9 + 8 unequal charges on the sphere S² with the Yukawa repulsion exp(−2r)/r

17 classical particles lie on the unit sphere in ℝ³: 9 of kind A with charge q = 1 and 8 of kind B with charge q = 2. A pair at chord distance r has the energy qq′ times exp(−2r)/r. Enclose the lowest total energy E₀.

Bounds are rounded outwards (lower ones down, upper ones up). Unless stated otherwise, gaps come from the printed bounds.

Write exp(−2r)/r as f(t), with t = x·y = 1 − r²/2. The zonal polynomials of S² are P₁ = t, P₂ = (3t² − 1)/2, P₃ = (5t³ − 3t)/2, P₄ = (35t⁴ − 30t² + 3)/8, … By the addition theorem, Σ_ij z_i z_j P_k(t_ij) ≥ 0 for any weights z.

First take z = q. Then any h = Σ c_k P_k ≤ f with c₁, c₂, … ≥ 0 gives E₀ ≥ [625c₀ − 41h(1)]/2, as Σq = 25 and Σq² = 41. That is the Delsarte–Yudin problem for M = 625/41 ≈ 15.244 equal particles. If their low multipoles vanished, a particle's partners would have Σ t^j = M⟨t^j⟩ − 1, with the uniform average ⟨t^j⟩, that is −1, 4.0813, −1, 2.0488, −1, 1.1777, … The best h of degree m touches f at the nodes t of their Gauss or Radau rule, with weights w, and proves 20.5 Σ w f. The table uses the unrounded t and w.
m | t (w) | f(t) | lower bound
1 | −0.070 (14.24) | 0.03664 | 10.6
2 | −1 (3.5), 0.233 (10.74) | 0.009158, 0.06776 | 15.58
3 | −0.620 (6.87), 0.442 (7.37) | 0.01518, 0.1145 | 19.43
4 | −1 (1.46), −0.383 (6.87), 0.523 (5.91) | 0.009158, 0.02162, 0.1451 | 20.89
5 | −0.832 (3.21), −0.207 (5.87), 0.558 (5.16) | 0.01136, 0.02878, 0.1624 | 21.404

A single h touches f at the same t for all pairs, whatever their charges. Instead give pairs of the kinds a and b their own h_ab = c_ab + Σ G_k[a, b] P_k ≤ f. If the matrices G_k are positive semidefinite, each multipole term T_k = ½ Σ_ij q_i q_j G_k[a_i, a_j] P_k(t_ij) is nonnegative, and E is a constant plus Σ_pairs qq′(f − h_ab) + Σ T_k. A certificate of degree 4, checked in interval arithmetic, is
h_AA = 0.11125 + 0.2256 P₁ + 0.1978 P₂ + 0.1287 P₃ + 0.0544 P₄
h_AB = 0.10605 + 0.2003 P₁ + 0.1649 P₂ + 0.0946 P₃ + 0.0331 P₄
h_BB = 0.09925 + 0.1779 P₁ + 0.1375 P₂ + 0.0699 P₃ + 0.0202 P₄
The G_k pass an exact positivity test, with determinants 1.4×10⁻⁵, 5.5×10⁻⁶, 4.7×10⁻⁵, 3.3×10⁻⁶. The constant is qq′c_ab for each pair, less ½q² Σ_k G_k[a, a] for each particle:
E₀ ≥ 36 × 0.11125 + 144 × 0.10605 + 112 × 0.09925 − 4.5 × 0.6065 − 16 × 0.4055 = 21.17495.

Semidefinite programs give the best certificates. The middle columns are the dual optimum's nearest shell with at least 0.05 partners, as t (partners), and are uncertified.
degree | A around A | A around B | B around B | lower bound | seconds
1 | −0.018 (8) | −0.059 (9) | −0.101 (7) | 10.7 | 0.07
2 | 0.305 (6.62) | 0.248 (6.39) | 0.187 (5.53) | 15.64 | 0.1
4 | 0.633 (3.76) | 0.545 (3.23) | 0.448 (3.39) | 21.197 | 0.2
5 | 0.695 (2.66) | 0.588 (2.99) | 0.467 (3) | 21.875 | 0.2
7 | 0.701 (1.65) | 0.599 (3.65) | 0.469 (2.32) | 21.973 | 0.3
12 | 0.699 (1.4) | 0.601 (3.83) | 0.482 (2) | 22.0015 | 0.6
20 | 0.7 (1.42) | 0.6 (3.82) | 0.483 (2.01) | 22.0021 | 1.1

The best of 800 numerical descents (point group Cs) has its nearest pairs in these ranges (up to four in a row).
pairs | t (partners) | energy of all such pairs
A around A | 0.7 to 0.63 (1.78), 0.24 (0.22), 0.11 to −0.0008 (2.67), −0.21 to −0.26 (1.33) | 2.9942
A around B | 0.65 to 0.57 (3.38), 0.02 to −0.2 (2.13), −0.38 to −0.43 (0.75), −0.49 to −0.53 (0.63) | 12.7183
B around B | 0.55 to 0.33 (2.5), −0.04 (0.25), −0.12 to −0.19 (2), −0.32 (0.25) | 6.3715
So 22.0021 ≤ E₀ ≤ 22.0840. Relative to the upper bound, the gap is 3.1% with a single h of degree 5, and with matrices 52% at degree 1, 29% at 2, 4.0% at 4, 0.95% at 5, 0.50% at 7, 0.37% at 12 and 0.37% at 20.

From unrounded values, the last gap comes from f − h on AB pairs (20%), f − h on BB pairs (19%), T₅ (13%), T₆ (10%) and other terms, each no larger (38% in all). In the degree-20 certificate, the top eigenvectors of G₁, G₂, …, times the charges, weight a B 1.7, 1.57, 1.38, 1.12, 0.78, 0.26, −0.7 times as much as an A, against the charge ratio 2.